Moment bounds for a linear trimer of face-sharing t₂g ions with five electrons

The cluster has nine orbitals and five electrons, with model parameters in eV:
- ions A and C: orbitals a, e and e′ at ε = 0, with a raised by 0.3; U = 2, J = 0.3
- ion B: orbitals a, e and e′ at ε = −1, with a raised by 0.3; U = 2, J = 0.3
Each atom has Σ εᵢnᵢ + U Σ nᵢ↑nᵢ↓, plus Kanamori's (U − 5J/2)nᵢnⱼ − 2J Sᵢ·Sⱼ + J(c†ᵢ↑c†ᵢ↓cⱼ↓cⱼ↑ + h.c.) for each pair of its orbitals. The hopping −t Σσ (c†ᵢσ cⱼσ + h.c.) has t = 0.4 for A(a)–B(a) and B(a)–C(a); t = −0.1 for A(e)–B(e), A(e′)–B(e′), B(e)–C(e) and B(e′)–C(e′).

E(S) is this finite model's lowest energy with total spin S, measured from 0.2 eV, the rounded minimum without hopping. Do high-degree operators on single atoms or bilinears between atoms give the better lower bound?

Bounds are rounded outwards (lower ones down, upper ones up). Gaps and percentages come from the printed numbers.

Writing n(s) for n electrons with spin s, the interacting atoms have these lowest energies at and near their fillings:
- A and C: 0(0) at 0; 1(1/2) at 0; 2(0) at 1.7; 2(1) at 1.1; 3(1/2) at 4.376; 3(3/2) at 3.6
- B: 1(1/2) at −1; 2(0) at −0.3; 2(1) at −0.9; 3(1/2) at 1.376; 3(3/2) at 0.6

Without hopping, a lowest state has 1(1/2) on A, 2(1) on B and 2(1) on C, at −0.9 + 1.1. With it, numerical eigenvectors give E(1/2) ≤ −0.1745, E(3/2) ≤ −0.2353 and E(5/2) ≤ −0.2691. For certified lower bounds we minimize ⟨H⟩ over symmetric moments that make ⟨X†Y⟩ positive semidefinite for X and Y in one list for the whole cluster, in a state annihilated by Σnᵢ − 5, by the total Sᶻ − S and S⁺, and by operators that lead to an impossible sector. The list always has 1, c, c† and the bilinears within each atom.

One route adds the bilinears between atoms, which gives the D, Q and G conditions. The other makes each interacting atom's density matrix positive, and adds the spin-½ parts of its cubic operators c†cc and quintic ones c†c†ccc, with adjoints, in which just one orbital, a hopping one, appears an odd number of times. For example, with A's orbitals numbered in order, the commutator of c₁↑ with that atom's energy is 0.3c₁↑ + 2n₁↓c₁↑ + 1.1n₂↑c₁↑ + 1.4n₂↓c₁↑ − 0.3S⁻₂c₁↓ + 0.3c†₁↓c₂↓c₂↑ + 1.1n₃↑c₁↑ + 1.4n₃↓c₁↑ − 0.3S⁻₃c₁↓ + 0.3c†₁↓c₃↓c₃↑. Sets that were too large or didn't converge for S = 5/2 are left out.

constraints | moments for each S | seconds | E(1/2) ≥ | E(3/2) ≥ | E(5/2) ≥ | gap/|E(5/2)|
atomic density matrices | 227, 227, 227 | 0.6 | −0.934 | −0.771 | −0.516 | 92%
those + cubic | 529, 529, 529 | 2.2 | −0.534 | −0.486 | −0.3030 | 13%
those + cubic + quintic | 3567, 3567, 3567 | 392 | −0.450 | −0.416 | −0.2887 | 7.3%
DQG | 391, 391, 391 | 1.9 | −0.423 | −0.409 | −0.3272 | 22%
DQG + atomic density matrices | 467, 467, 467 | 2.4 | −0.329 | −0.3122 | −0.2878 | 6.9%

For the sextet, which hopping takes down to −0.269 eV, DQG leaves 3.0 times the gap that the atomic route does. The trial states put the quartet 33.8 meV above the sextet, but the best bracket on E(3/2) is 76.9 meV wide, so the table doesn't prove that order. These are some uncertified optimal moments for S = 5/2, each rounded on its own, where a hop is Σσ (c†c + h.c.).

mean of | first row | with cubic | DQG | last row | trial state, symmetrized
electrons in A(a) | 0.220 | 0.215 | 0.250 | 0.235 | 0.239
electrons in A(e) | 0.640 | 0.569 | 0.575 | 0.552 | 0.535
electrons in B(a) | 0.561 | 0.525 | 0.553 | 0.543 | 0.522
electrons in B(e) | 0.720 | 0.885 | 0.823 | 0.889 | 0.930
spin squared on A | 1.375 | 1.190 | 1.226 | 1.175 | 1.138
spin squared on B | 2.000 | 2.531 | 2.369 | 2.582 | 2.682
hop A(a)–B(a) | 0.702 | 0.624 | 0.570 | 0.665 | 0.679
hop A(e)–B(e) | −0.635 | −0.377 | −0.359 | −0.346 | −0.256
spin product of A and B | 0.750 | 0.743 | 0.740 | 0.739 | 0.743

Scaling every hopping changes the comparison as follows, leaving out rows with a trial energy above −0.005 eV.

S | factor | E(S) ≤ | with cubic | gap | DQG | gap
1/2 | 0.5 | −0.0162 | −0.0887 | 448% | −0.295 | 1721%
1/2 | 2 | −1.2235 | −1.606 | 31% | −1.407 | 15%
1/2 | 4 | −3.9557 | −4.347 | 9.9% | −4.058 | 2.6%
3/2 | 0.5 | −0.0111 | −0.0760 | 585% | −0.286 | 2477%
3/2 | 2 | −1.1759 | −1.455 | 24% | −1.285 | 9.3%
3/2 | 4 | −3.7679 | −3.965 | 5.2% | −3.8237 | 1.5%
5/2 | 2 | −0.9437 | −1.0012 | 6.1% | −0.9835 | 4.2%
5/2 | 4 | −2.4236 | −2.535 | 4.6% | −2.4466 | 0.95%